Lowest level of a polyomino of 19 squares with repulsive walls

· A · · · ·
· B C · D ·
E F G H I J
K L M N · ·
O P · Q · ·
R · · S · ·

In the union of these 19 unit squares, a particle has the energy ∫|∇ψ|² + ∮αψ², so that ∂ψ/∂n + αψ = 0 on the boundary. Here α = 1 on every wall. Bound the lowest eigenvalue λ, in the continuum. Which shared edges matter most to the lower bound?

Bounds are rounded outwards (lower ones down, upper ones up). Gaps and losses come from the printed bounds.

A constant ψ gives λ ≤ (1×30)/19 = 30/19. Along a straight run of squares, the energy per unit probability is at least the lowest level of an interval with the same length and end coefficients.

direction | runs | length | α at the ends | level ≥
along x | A, D, Q, R, S | 1 | 1, 1 | 1.7070
along x | BC, OP | 2 | 1, 1 | 0.7401
along x | EFGHIJ | 6 | 1, 1 | 0.1579
along x | KLMN | 4 | 1, 1 | 0.2899
along y | ABFLP | 5 | 1, 1 | 0.2087
along y | CGM | 3 | 1, 1 | 0.4340
along y | DI | 2 | 1, 1 | 0.7401
along y | EKOR, HNQS | 4 | 1, 1 | 0.2899
along y | J | 1 | 1, 1 | 1.7070

No square's two runs are cheaper than F's, so slicing gives λ ≥ 0.3666.

From above, try a piecewise bilinear ψ with these corner values:

 ·  3  2  ·  ·  ·  ·
 ·  6  9  6  1  2  ·
 6 13 17 12  5  3  1
11 19 20 16  7  2  1
10 16 13  9  6  ·  ·
 6  8  5  2  3  ·  ·
 3  2  ·  1  1  ·  ·

Summed over A to S, ∫|∇ψ|² = (172 + 412 + 394 + 48 + 520 + 168 + 196 + 442 + 84 + 16 + 322 + 172 + 390 + 348 + 328 + 438 + 172 + 132 + 16)/6 = 795 and ∫ψ² = (982 + 4762 + 4552 + 294 + 5662 + 10794 + 9604 + 3820 + 690 + 118 + 7216 + 10486 + 7764 + 3414 + 3760 + 4188 + 982 + 876 + 118)/36 = 4449/2. The integral of ψ² is 1179 where α = 1. So λ ≤ 1316/1483 ≤ 0.8874.

Hersch's method gives each shared edge its own number p, and adds p∫ψ² over that edge to the energy on one side and −p∫ψ² on the other, which changes nothing in total. Each square then separates into intervals with these Robin coefficients at their ends (α at walls), and λ is at least the lowest square's level. The table gives each interval's two coefficients and its ground state, with rounded constants and coordinates measured within the square, and adds up the exact levels, each rounded down.

square | x ends: ground state | y ends: ground state | level ≥
A | (1, 1): cos(1.31x − 0.65) | (−0.953, 1): sinh(0.945(1−y) + 1.8) | 1.7070 − 0.8928 = 0.8142
B | (1, 0.028): cos(0.881x − 0.85) | (−0.464, 0.953): sin(0.201(1−y) + 0.21) | 0.7754 + 0.0402 = 0.8156
C | (−0.028, 1): cos(0.839x + 0.033) | (−0.434, 1): sin(0.333(1−y) + 0.32) | 0.7043 + 0.1109 = 0.8152
D | (1, 1): cos(1.31x − 0.65) | (−0.953, 1): sinh(0.945(1−y) + 1.8) | 1.7070 − 0.8928 = 0.8142
E | (1, −0.401): sin(0.406x + 0.39) | (−0.069, 1): cos(0.807y + 0.085) | 0.1647 + 0.6507 = 0.8154
F | (0.401, 0.046): cos(0.635x − 0.56) | (0.009, 0.464): cos(0.641y − 0.014) | 0.4036 + 0.4105 = 0.8141
G | (−0.046, 0.497): cos(0.609x + 0.075) | (0.059, 0.434): cos(0.666y − 0.088) | 0.3709 + 0.4434 = 0.8143
H | (−0.497, 0.93): sinh(0.160(1−x) + 0.17) | (0.081, 1): cos(0.917y − 0.088) | −0.0256 + 0.8406 = 0.8150
I | (−0.93, 0.953): sinh(0.926(1−x) + 2.1) | (1, 0.953): cos(1.29y − 0.66) | −0.8571 + 1.6725 = 0.8154
J | (−0.953, 1): sinh(0.945(1−x) + 1.8) | (1, 1): cos(1.31y − 0.65) | −0.8928 + 1.7070 = 0.8142
K | (1, −0.22): sin(0.665x + 0.59) | (0.332, 0.069): cos(0.611y − 0.50) | 0.4416 + 0.3727 = 0.8143
L | (0.22, 0.154): cos(0.601x − 0.35) | (0.551, −0.009): cos(0.673y − 0.69) | 0.3616 + 0.4526 = 0.8142
M | (−0.154, 0.373): cos(0.388x + 0.38) | (1, −0.059): cos(0.815y − 0.89) | 0.1504 + 0.6639 = 0.8143
N | (−0.373, 1): sin(0.458(1−x) + 0.43) | (0.946, −0.081): cos(0.779y − 0.88) | 0.2095 + 0.6061 = 0.8156
O | (1, −0.134): cos(0.750x − 0.93) | (0.953, −0.332): sin(0.502y + 0.48) | 0.5630 + 0.2516 = 0.8146
P | (0.134, 1): cos(0.951x − 0.14) | (1, −0.551): sinh(0.298y + 0.31) | 0.9038 − 0.0888 = 0.8150
Q | (1, 1): cos(1.31x − 0.65) | (0.953, −0.946): sinh(0.945y + 2.7) | 1.7070 − 0.8926 = 0.8144
R | (1, 1): cos(1.31x − 0.65) | (1, −0.953): sinh(0.945y + 1.8) | 1.7070 − 0.8928 = 0.8142
S | (1, 1): cos(1.31x − 0.65) | (1, −0.953): sinh(0.945y + 1.8) | 1.7070 − 0.8928 = 0.8142

Hence λ ≥ 0.8141, set by F. Subdividing tightens this. Each row below uses the optimal p on its grid for the lower bound, and Rayleigh–Ritz with piecewise biquadratic functions for the upper one. Graded parts grow as 1:3:5:… from both ends.

parts per side | numbers p | functions | lower | upper | gap/upper | time
1 | 23 | 107 | 0.8147 | 0.8262 | 1.4% | 10 ms
2 equal | 122 | 365 | 0.8204 | 0.8249 | 0.55% | 20 ms
4 graded | 548 | 1337 | 0.8230 | 0.8244 | 0.17% | 60 ms
8 graded | 2312 | 5105 | 0.82389 | 0.82425 | 0.044% | 0.2 s
16 graded | 9488 | 19937 | 0.824140 | 0.824230 | 0.011% | 1.0 s

The undivided squares give 0.8147 with optimal p. Here one edge at a time is held at p = 0, a plain Neumann cut, and the others are re-optimized.

edge | size of its best p | λ ≥ | loss
A–B | 0.95 | 0.7663 | 0.0484
L–P | 0.55 | 0.7679 | 0.0468
N–Q | 0.95 | 0.7681 | 0.0466
H–I | 0.93 | 0.7732 | 0.0415
O–R | 0.95 | 0.7752 | 0.0395
G–H | 0.50 | 0.7767 | 0.0380
B–F | 0.46 | 0.7772 | 0.0375
C–G | 0.43 | 0.7831 | 0.0316
E–F | 0.40 | 0.7846 | 0.0301
M–N | 0.37 | 0.7958 | 0.0189
D–I | 0.95 | 0.7998 | 0.0149
K–O | 0.33 | 0.8015 | 0.0132
K–L | 0.22 | 0.8059 | 0.0088
Q–S | 0.95 | 0.8074 | 0.0073

No other edge costs more than the last row.